Quantum bond vibrations in a C₁₆H₁₀⁻ skeleton with one four-membered ring, two five-membered rings and one eight-membered ring

In a Su–Schrieffer–Heeger model without Coulomb terms, 17 π electrons in all, each of spin ½, move on 16 carbon atoms, bonded along 1–2–3–4–5–1, 3–11–12–13–14–10–11, 4–6–7–8–9–10, 8–16–15–9. The one-electron matrix h has −t on each of the 19 bonds, and each t is the coordinate of its own untruncated oscillator, with the potential (t − 1)²/κ and the quantum ω. In units of an unstrained bond's hopping, κ = 1 and ω = 0.05. Enclose the ground energy E, counted from the free oscillators' zero-point energy.

Bounds are rounded outwards (lower ones down, upper ones up), and both terms of a bond's energy are rounded so as to lower it. The tables' gaps come from the printed numbers.

At t = 1, det(x + h) = (x − 1)(x² + x − 1)(x³ − x² − 3x + 1)(x¹⁰ + x⁹ − 13x⁸ − 12x⁷ + 55x⁶ + 43x⁵ − 86x⁴ − 49x³ + 38x² + 15x + 1). The occupied Hückel levels are −2.512, −2.170, −1.957, −1.305, −1.000, −0.827, −0.618, −0.311, 0.088, the last singly, which before rounding give −21.313. A Lewis structure that doubles 1–2, 3–11, 4–5, 6–7, 8–16, 9–15, 10–14, at t = 2, gives E ≤ −7·3 = −21.

At any geometry the electrons' energy is at least −tr|X| + μ, with X = h − μ, and tr|X| ≤ tr(A + XA⁻¹X)/2 for every matrix A > 0. That is quadratic in the t's, so H lies above a set of softened harmonic oscillators. For μ = 0 and a diagonal A, each atom adds −A/2. A bond gains −ct², with c the mean of 1/A on its two atoms, and its ground energy is −c/(1 − κc) + (ω/2)(√(1 − κc) − 1).
A = 2.5, as in McClelland's bound, gives E ≥ −16·1.25 − 19(0.6667 + 0.0057) = −32.7756. Better, take A = 2.4 on the ten atoms with two bonds and 2.8 on the six atoms with three bonds:
six bonds of type 2–2: c = 5/12, 1 − κc = 7/12, energy −0.7143 − 0.006
eight bonds of type 2–3: c = 65/168, 1 − κc = 103/168, energy −0.6311 − 0.0055
five bonds of type 3–3: c = 5/14, 1 − κc = 9/14, energy −0.5556 − 0.005
So E ≥ −(10·2.4 + 6·2.8)/2 − 6·0.7203 − 8·0.6366 − 5·0.5606 = −32.6176.

From above, relaxing the bonds to t = 1 + κp, with p the bond order, moves the levels to −3.84, −3.33, −3.10, −2.14, −1.64, −1.36, −0.97, −0.65, 0.13, at an elastic cost of 6.347. From the unrounded levels, that determinant gives E ≤ −27.573, and mixing in states with one phonon and one electron–hole pair gives E ≤ −27.622 (40 ms). The tables give upper minus lower bound relative to the upper bound's gain over Hückel, here 6.309. The choice A = |X|, with μ at the Fermi level, makes the inequality exact at one geometry, but here μ lies on the half-filled level, so |X| is singular. The first two rows are worked above, and the last bound is a separate certificate with a full matrix A.
A | E ≥ | gap
a number | −32.7756 | 82%
by number of bonds | −32.6176 | 79%
optimized (0.3 s) | −28.184 | 8.9%

The optimized A leaves frequencies of 0.02 to 0.81 times ω. Against the determinant it loses 0.611, 67% of that in the potential's minimum and 33% in zero-point energy, while the phonon admixture gains 0.049. Uncertified:
bonds | relaxed t | mean t in the lower bound
1–2 | 1.57 | 1.59
1–5 | 1.72 | 1.69
2–3 | 1.68 | 1.66
3–4 | 1.45 | 1.48
3–11 | 1.40 | 1.37
4–5 | 1.51 | 1.55
4–6 | 1.60 | 1.51
6–7 | 1.61 | 1.70
7–8 | 1.69 | 1.57
8–9 | 1.12 | 1.29
8–16 | 1.55 | 1.47
9–10 | 1.68 | 1.55
9–15 | 1.55 | 1.48
10–11 | 1.40 | 1.46
10–14 | 1.46 | 1.53
11–12 | 1.72 | 1.67
12–13 | 1.52 | 1.57
13–14 | 1.77 | 1.71
15–16 | 1.62 | 1.63

one change | range of relaxed t | E ≥, optimized A | E ≤ | gap
ω = 0.03 | as above | −28.140 | −27.603 | 8.5%
ω = 0.3 | as above | −29.142 | −27.818 | 20%
ω = 0.5 | as above | −29.841 | −27.943 | 29%
ω = 1 | as above | −31.397 | −28.189 | 47%
κ = 0.1 | 1.02 to 1.07 | −22.016 | −21.939 | 12%
κ = 0.2 | 1.04 to 1.14 | −22.690 | −22.566 | 9.9%
κ = 0.3 | 1.06 to 1.22 | −23.363 | −23.194 | 9.0%
κ = 1.2 | 1.12 to 1.95 | −29.599 | −28.900 | 9.2%
κ = 1.5 | 1.20 to 2.41 | −31.739 | −30.858 | 9.2%